Boundary terms in a cluster bound for the spinless t–V model on the breathing kagome lattice at n = 4/9

Spinless fermions move on an infinite two-dimensional lattice with sites A, B and C in each cell. Each cell's bonds, with the far end's cell offset in brackets, are of two types:
  α (up triangles): A–B, A–C, B–C, with t = 1, V = 3
  β (down triangles): B–A(1,0), C–A(0,1), B–C(1,−1), with t = 0.5, V = 1.5
Each site has four bonds.

  H = Σ_bonds [−t T_ij + V n_i n_j],

with T_ij = c†_i c_j + h.c. and n_i = c†_i c_i. There are n = 4/9 fermions per site, or 4/3 per cell, and e is the ground-state energy per site.

Take the cluster A00 B00 C00 A01 B01 C01 A10 C10, with sites numbered 1 to 8 in that order. Sites are named by position, so B10 is site B of cell (1,0). Which equalities between the means of equivalent operators raise its lower bound on e most, starting from equal weights?

Bounds are rounded outwards (lower ones down, upper ones up). Gaps and percentages come from the printed numbers.

Averaging a ground state over the lattice's symmetries keeps its energy and gives equivalent terms equal means. All sites are equivalent. So if a cluster operator h has the same total coefficient, for each type of term, as one cell of H − μ Σ n_i, then 3e − (4/3)μ = ⟨h⟩, which is at least the lowest level λ of h over all sectors of particle number. Each bound has its own best μ, and a cluster's means refer to a mixture of the lowest states of h with the right density. The cluster has the bonds α 12 13 23 45 46 56 78, β 27 34 58. Equal weights give
  h = −(3/7)(T_12 + T_13 + T_23 + T_45 + T_46 + T_56 + T_78) − 0.5(T_27 + T_34 + T_58) + (9/7)(n_1 n_2 + n_1 n_3 + n_2 n_3 + n_4 n_5 + n_4 n_6 + n_5 n_6 + n_7 n_8) + 1.5(n_2 n_7 + n_3 n_4 + n_5 n_8) − μ[0.375(n_1 + n_2 + n_3 + n_4 + n_5 + n_6 + n_7 + n_8)],
and e ≥ −0.3984 at μ ≈ 3.64. The largest sector has 70 states. Some of the means that should agree are (uncertified)
  T_12 0.393, T_13 0.752, T_23 0.331, T_78 0.488;
  n_1 n_2 0.117, n_1 n_3 0.023, n_2 n_3 0.066, n_7 n_8 0.232;
  T_27 0.610, T_34 0.296;
  n_1 0.547, n_2 0.313, n_3 0.329, n_7 0.590.

Upper bounds come from trial states. Uncorrelated sites, filled at random, have energy 8/9. A Hartree–Fock state with about equal densities on all sites gives e ≤ −0.0540. Separate strips holding 8/9 of the bonds, in matrix-product states of bond dimension 120, give e ≤ −0.0654. A gap is the distance from a lower bound to −0.0654, relative to the energy 8/9 + 0.0654 ≈ 0.9543 gained over the uncorrelated sites.

If operators F and G are equivalent in the lattice, a multiple of F − G may be added to h, and the best one forces ⟨F⟩ = ⟨G⟩. Below, operators are averaged over the permutations generated by (1 6)(2 5)(3 4)(7 8). For the five types of operator whose means disagree most, among simple ones on up to three orbitals, imposing just the most violated relation gives
  T_13 − T_23, with mean 0.421: e ≥ −0.3756;
  n_7 T_46 − n_2 T_56, with mean 0.316: e ≥ −0.3776;
  n_7 T_13 − n_3 T_56, with mean 0.314: e ≥ −0.3808;
  T_27 − T_34, with mean 0.314: e ≥ −0.3874;
  n_7 T_58 − n_2 T_34, with mean 0.289: e ≥ −0.3790.
Each step below makes such trials and keeps the best, reoptimizing all coefficients. An arrow is a translation, and ~ another symmetry.
step | F | G | their sites | ⟨F⟩, ⟨G⟩ before | both after | lower bound | its rise as a share of the starting gap
1 | T_13 | T_23 | A00 C00 ~ B00 C00 | 0.752, 0.331 | 0.392 | −0.3756 | 6.8%
2 | T_78 | T_13 | A10 C10 → A00 C00 | 0.769, 0.392 | 0.515 | −0.3520 | 7.1%
3 | n_7 | n_2 | A10 ~ B00 | 0.559, 0.368 | 0.476 | −0.3281 | 7.2%
4 | n_2 T_58 | n_7 T_34 | B00 B01 C10 ~ A10 C00 A01 | 0.312, 0.180 | 0.271 | −0.3163 | 3.5%
5 | n_2 n_8 | n_2 n_4 | B00 C10 ~ B00 A01 | 0.316, 0.218 | 0.244 | −0.3012 | 4.5%
6 | T_28 | T_37 | B00 C10 ~ C00 A10 | 0.117, −0.085 | 0.039 | −0.2866 | 4.4%
7 | n_1 n_3 | n_7 n_8 | A00 C00 → A10 C10 | 0.142, 0.077 | 0.116 | −0.2836 | 0.9%
8 | T_15 | T_18 | A00 B01 ~ A00 C10 | −0.076, −0.155 | −0.069 | −0.2816 | 0.6%
9 | n_7 T_12 | n_3 T_46 | A10 A00 B00 ~ C00 A01 C01 | 0.187, 0.135 | 0.154 | −0.2797 | 0.6%
10 | n_1 T_23 | n_3 T_12 | A00 B00 C00 ~ C00 A00 B00 | 0.128, 0.072 | 0.108 | −0.2784 | 0.4%
11 | n_3 | n_1 | C00 ~ A00 | 0.460, 0.407 | 0.442 | −0.2762 | 0.7%
12 | n_1 T_23 | n_2 T_13 | A00 B00 C00 ~ B00 A00 C00 | 0.116, 0.073 | 0.102 | −0.2738 | 0.7%
13 | T_27 | T_34 | B00 A10 ~ C00 A01 | 0.632, 0.591 | 0.612 | −0.2721 | 0.5%
14 | n_7 T_23 | n_2 T_78 | A10 B00 C00 ~ B00 A10 C10 | 0.180, 0.158 | 0.168 | −0.2706 | 0.5%
15 | n_1 n_7 | n_1 n_4 | A00 A10 ~ A00 A01 | 0.245, 0.215 | 0.229 | −0.2695 | 0.3%

At step 5 the largest mismatch, 0.146 between T_25 and T_38, would have gained 0.0048, against 0.0151 for the one kept. Steps 4, 5, 6, 8, 9, 10, 12, 14 and 15 bring in operators that h did not contain. Rounded to three decimals, the final certificate, at μ = 3.591, adds to h
  0.957(T_13 − T_23) + 0.352(T_78 − T_13) + 0.736(n_7 − n_2) + 0.001(n_2 T_58 − n_7 T_34) + 0.796(n_2 n_8 − n_2 n_4) + 0.394(T_28 − T_37) + 0.674(n_1 n_3 − n_7 n_8) + 0.06(T_15 − T_18) + 0.428(n_7 T_12 − n_3 T_46) + 0.098(n_1 T_23 − n_3 T_12) + 0.493(n_3 − n_1) + 0.556(n_1 T_23 − n_2 T_13) + 0.464(T_27 − T_34) + 0.443(n_7 T_23 − n_2 T_78) + 0.229(n_1 n_7 − n_1 n_4).
With 0, 1, 2, … fermions the lowest levels are about 0.00, −2.93, −5.46, −5.597, −5.596, −5.46, −3.89, −1.24, 2.73. The proved minimum gives e ≥ [−5.5969 + 3.591 × 4/3]/3 ≥ −0.2697. A separate certificate, not shown, has less rounded coefficients, and its own minimum over all particle numbers gives −0.2695.

Optimizing the weights of H's terms imposes 11 relations and gives −0.2870. Whole families add to that:
family | more relations | lower bound | share of that gap closed
+ n_k T_ij | 42 | −0.2648 | 10%
+ T_ij | 5 | −0.2716 | 6.9%
+ n_k n_i n_j | 12 | −0.2795 | 3.4%
+ n_i n_j | 5 | −0.2837 | 1.5%
+ the families on up to two orbitals together | 10 | −0.2712 | 7.1%
+ the families on up to three orbitals together | 64 | −0.2642 | 10%
The single families' largest mismatches at the optimized weights are n_3 T_25 −0.036 against n_2 T_38 −0.123; T_28 0.113 against T_37 −0.065; n_2 n_3 n_5 0.061 against n_2 n_3 n_8 0.040; n_2 n_5 0.186 against n_3 n_8 0.158.
The last row took 4 s from a warm start, and the 15 chosen relations reach 96% of its gain over their starting point.

The gap 0.1988 of the best bound splits among the terms of H by the difference of their uncertified means:
term | coefficient per site | mean in the bound | in the best trial state | part of the gap
T_ij on α bonds | −1 | 0.4010 | 0.5200 | −0.1190
n_i n_j on α bonds | 3 | 0.1222 | 0.1143 | −0.0237
T_ij on β bonds | −0.5 | 0.6195 | 0.2473 | 0.1861
n_i n_j on β bonds | 1.5 | 0.0534 | 0.1569 | 0.1553
These approximate parts add up to 0.1987.

Result: −0.2642 ≤ e ≤ −0.0654, a gap of 21%. The lower bound comes from adding the families on up to three orbitals together, by a separate certificate that is not shown. The best mean-field energy found, −0.0540, is too high by 0.0114 to 0.2102.